Hydrogen near a hard hyperbolic hollow

Let r₁ and r₂ be the distances from z = −3 and z = 3 on the axis. An electron is kept to r₁ − r₂ > 1.5, with ψ = 0 on the boundary and H = −½∇² − 1/r₂, in atomic units. Enclose E, the lowest level with L_z = 1, in the 3D continuum.

Bounds are rounded outwards (lower ones down, upper ones up), as are the least and greatest ratios before they are added. Gaps come from the printed numbers.

Removing the wall gives E ≥ −1/8.

With ξ, η = (r₁ ± r₂)/6 and ψ = (x + iy) f(ξ)g(η), 2r₁r₂(H − ε)ψ/ψ = α(ξ) + β(η), where
  αf = (1 − ξ²)f″ − 4ξf′ − (18εξ² + 6ξ)f,
  βg = (η² − 1)g″ + 4ηg′ + (18εη² − 6η)g.
For positive f and g that vanish at the wall, min α + min β ≥ 0 proves E ≥ ε, and max α + max β ≤ 0 proves E ≤ ε, since (H − ε)ψ/ψ then has one sign (Barta). Write ε = −p²/18. Put t = (ξ − 1)/(ξ + 1) in f and η = 1 − 0.75t in g, with derivatives in t from now on. The form f = e^(−pξ)(ξ + 1)^σ u(t), with σ = 3/p − 2, keeps α bounded. When a quotient's numerator and denominator are expanded in t^j(1 − t)^(n − j), it is a weighted mean of the ratios of their coefficients.

At p = 1.19:
  14161αu = −(14161t − 28322t² + 14161t³)u″ − (28322 − 80972.36t − 14756t²)u′ − (12262.2479 + 11222t)u,
  u = 6 + t,
  α = (−101895.4874 + 1378.1121t + 3534t²)/[14161(6 + t)],
  with ratios −101895.4874/84966 ≈ −1.199, −202412.8627/184093 ≈ −1.100, −96983.3753/99127 ≈ −0.978.
  24βg = −(64t − 24t²)g″ − (128 − 96t)g′ − (177.9864 − 158.9796t + 19.11735t²)g, and a finite β needs g″(1) = −(4/5)g′(1),
  g = (1 − t)(34 − 21t + 8t² − t³) = 34 − 55t + 29t² − 9t³ + t⁴,
  β = (988.4624 − 232.9792t − 916.4527t² + 1179.28755t³ − 311.9184t⁴ + 19.11735t⁵)/[24(34 − 21t + 8t² − t³)],
  with ratios 988.4624/816 ≈ 1.211, 4709.3328/3576 ≈ 1.317, 8036.2545/6336 ≈ 1.268, 6916.67825/5688 ≈ 1.216, 3307.6938/2592 ≈ 1.276, 725.517/480 ≈ 1.511.
Since −1.20 + 1.21 > 0, E ≥ −0.07868.

At p = 1.17:
  1521αu = −(1521t − 3042t² + 1521t³)u″ − (3042 − 8444.28t − 1716t²)u′ − (1641.6231 + 1342t)u,
  u = 7 + t,
  α = (−14533.3617 − 2591.3431t + 374t²)/[1521(7 + t)],
  with ratios −14533.3617/10647 ≈ −1.365, −31658.0665/22815 ≈ −1.388, −16750.7048/12168 ≈ −1.377.
  12βg = −(32t − 12t²)g″ − (64 − 48t)g′ − (88.4268 − 78.6402t + 9.240075t²)g,
  g = (1 − t)(51 − 32t + 14t² − 4t³ + t⁴) = 51 − 83t + 46t² − 18t³ + 5t⁴ − t⁵,
  β = (802.2332 − 663.6922t + 702.294575t² − 409.6476t³ − 52.34865t⁴ + 115.6005t⁵ − 9.240075t⁶)/[12(51 − 32t + 14t² − 4t³ + t⁴)],
  with ratios 802.2332/612 ≈ 1.311, 4149.707/3288 ≈ 1.262, 9417.331575/7428 ≈ 1.268, 11807.2727/9024 ≈ 1.308, 8329.052/6216 ≈ 1.340, 3086.0769/2304 ≈ 1.339, 485.19975/360 ≈ 1.348.
Since −1.36 + 1.35 < 0, E ≤ −0.07605.

Polynomials fitted to flatten α and β do better, and are checked exactly. Numerical solutions guide the fits and each ε. The ranges are taken at ε ≈ E, and gaps are relative to the free level's binding 1/8.
degree | range of α | range of β | lower | upper | relative gap | seconds
2 | 1.2e-4 | 4.5 | −0.115 | −0.047 | 0.54 | 0.1
3 | 3.8e-6 | 0.35 | −0.0810 | −0.0761 | 0.039 | 0.1
4 | 2.5e-7 | 0.096 | −0.0776 | −0.0764 | 0.0096 | 0.1
6 | 2.2e-9 | 0.0013 | −0.077012 | −0.076996 | 1.3e-4 | 0.1
8 | 3.8e-11 | 2.6e-5 | −0.07700415 | −0.07700383 | 2.6e-6 | 0.2
11 | 1.8e-13 | 7.2e-8 | −0.07700398887 | −0.07700398801 | 6.9e-9 | 0.2
α and β approach the separation constants −1.284 and 1.284 (uncertified).

Scaling the wall and both foci together:
nucleus's z | lower | upper
2.1 | −0.06228 | −0.06227
2.7 | −0.07190 | −0.07189
3 | −0.07701 | −0.07700
4.2 | −0.09571 | −0.09570